Orientation of trichlorostannane in 50 kV/cm and 40 GW/cm²

Treat trichlorostannane (SMILES [Cl][SnH]([Cl])[Cl]) as a rigid symmetric top with B = 1.705 GHz. A static field of 50 kV/cm acts on its dipole of 2.17 D, and a nonresonant laser of 40 GW/cm², polarized along that field, acts on its polarizability anisotropy of −2.5 Å³ (B3LYP/def2-SVPD). The coupling is 0.5034 GHz per D·kV/cm and 0.3163 GHz per Å³·GW/cm². In units of B, rounded, with constants dropped and nuclear spin ignored,

H = J² − 32 cos θ + 18.6 cos²θ,

where θ is the angle between axis and field. The angular momentum J has projection M = 2 on the field and K = 2 on the axis. Bound the lowest energy E in this sector, and its ⟨cos θ⟩. All claims are about this model, not about experiment.

Bounds, including derived ones and the tabulated min U and max U, are rounded outwards (lower ones down, upper ones up). Slacks come from the printed numbers.

Put c = cos θ and write the state's θ dependence as (1 + c)²f(c). Then H takes f to −(1 − c²)f″ + (−4 + 6c)f′ + (6 − 32c + 18.6c²)f. Dropping the derivatives gives E ≥ −7.77, from c = 0.86. The field-free state f = 1 has ⟨c⟩ = 2/3 and ⟨c²⟩ = 11/21, so E ≤ −5.590.

For f = exp(∫W dc) the local energy is

U = 6 − 32c + 18.6c² + (−4 + 6c)W − (1 − c²)(W′ + W²),

and Barta's inequalities put E between its least and greatest values on [−1, 1]. The least is concave in W, so finding a good polynomial W is a convex problem.

W = 0.6 gives U = 3.24 − 28.4c + 18.96c², with minimum −7.395 at c = 0.75.

W = 2.2618 − 1.861c gives U ≈ −6.30194 − 2.56678c + 7.22542c² − 8.41842c³ + 3.46332c⁴, with minima −6.6242 at c = 0.35 and −6.6256 at c = 0.86.

W = 2.2291 − 1.7767c − 0.0562c² gives U ≈ −6.108587 − 3.485316c + 8.450675c² − 8.570185c³ + 2.902954c⁴ + 0.199701c⁵ + 0.003158c⁶, with minima −6.62400 at c = 0.44 and −6.62406 at c = 0.88.

In the table, Ritz's upper bound uses a polynomial f of one degree more than W. Degree 25 gives E ≤ −6.61523397, which is 1.03 below the field-free state's energy. Slack is the distance from min U up to that bound, relative to 1.03. The moments are those of the dual optimum, an uncertified distribution on the lowest points of U.

degree of W | min U | slack | max U | Ritz | ⟨c⟩ | ⟨c²⟩ | time
0 | −7.40 | 76% | 51 | −6.598 | 0.752 | 0.565 | 30 ms
1 | −6.626 | 1.0% | 16 | −6.601 | 0.785 | 0.648 | 50 ms
2 | −6.6241 | 0.86% | 18 | −6.6140 | 0.786 | 0.651 | 80 ms
3 | −6.61556 | 0.032% | 4 | −6.6152255 | 0.787 | 0.653 | 100 ms
5 | −6.615245 | 0.0011% | −1.1 | −6.61523388 | 0.787 | 0.653 | 200 ms
7 | −6.61523453 | 5.4×10⁻⁵% | −3.6 | −6.61523397 | 0.787 | 0.653 | 400 ms

The state of degree 25 has ⟨c⟩ = 0.787 and ⟨c²⟩ = 0.653. Altogether −6.61523453 ≤ E ≤ −6.61523397, or about −11.28 GHz for trichlorostannane. Barta's lower bound is closer than Ritz's upper one at degree 1. The constant W = 32/6 would make U flat, and the bound exact, if the cos²θ coupling were W² ≈ 28.4 in place of −18.6.

E is concave in the coupling x = 32 of cos θ, with slope −⟨cos θ⟩. Lower bounds on either side (each from its own W), with the Ritz bound at x (rounded up), therefore enclose the slope. W of degree 0 gives E ≥ −0.6 at x = 22 and E ≥ −15.3 at 42, so (−0.6 + 6.6)/10 ≤ ⟨cos θ⟩ ≤ (−6.6 + 15.3)/10, or 0.60 ≤ ⟨cos θ⟩ ≤ 0.87. W of degree 1 gives E ≥ −4.307 at x = 29 and E ≥ −9.011 at 35, so (−4.307 + 6.615)/3 ≤ ⟨cos θ⟩ ≤ (−6.615 + 9.011)/3, or 0.769 ≤ ⟨cos θ⟩ ≤ 0.799. W of degree 7 gives E ≥ −6.607364 at x = 31.99 and E ≥ −6.6231059 at 32.01, so (−6.607364 + 6.6152339)/0.01 ≤ ⟨cos θ⟩ ≤ (−6.6152339 + 6.6231059)/0.01, or 0.78699 ≤ ⟨cos θ⟩ ≤ 0.78720. The mean dipole of trichlorostannane along the field is between 1.70776 and 1.70823 D.

Gaps and ratios use the printed bounds unless stated. Intermediate decimals and uncertified values are each rounded from full precision. The final lower bound is the table's at degree 7.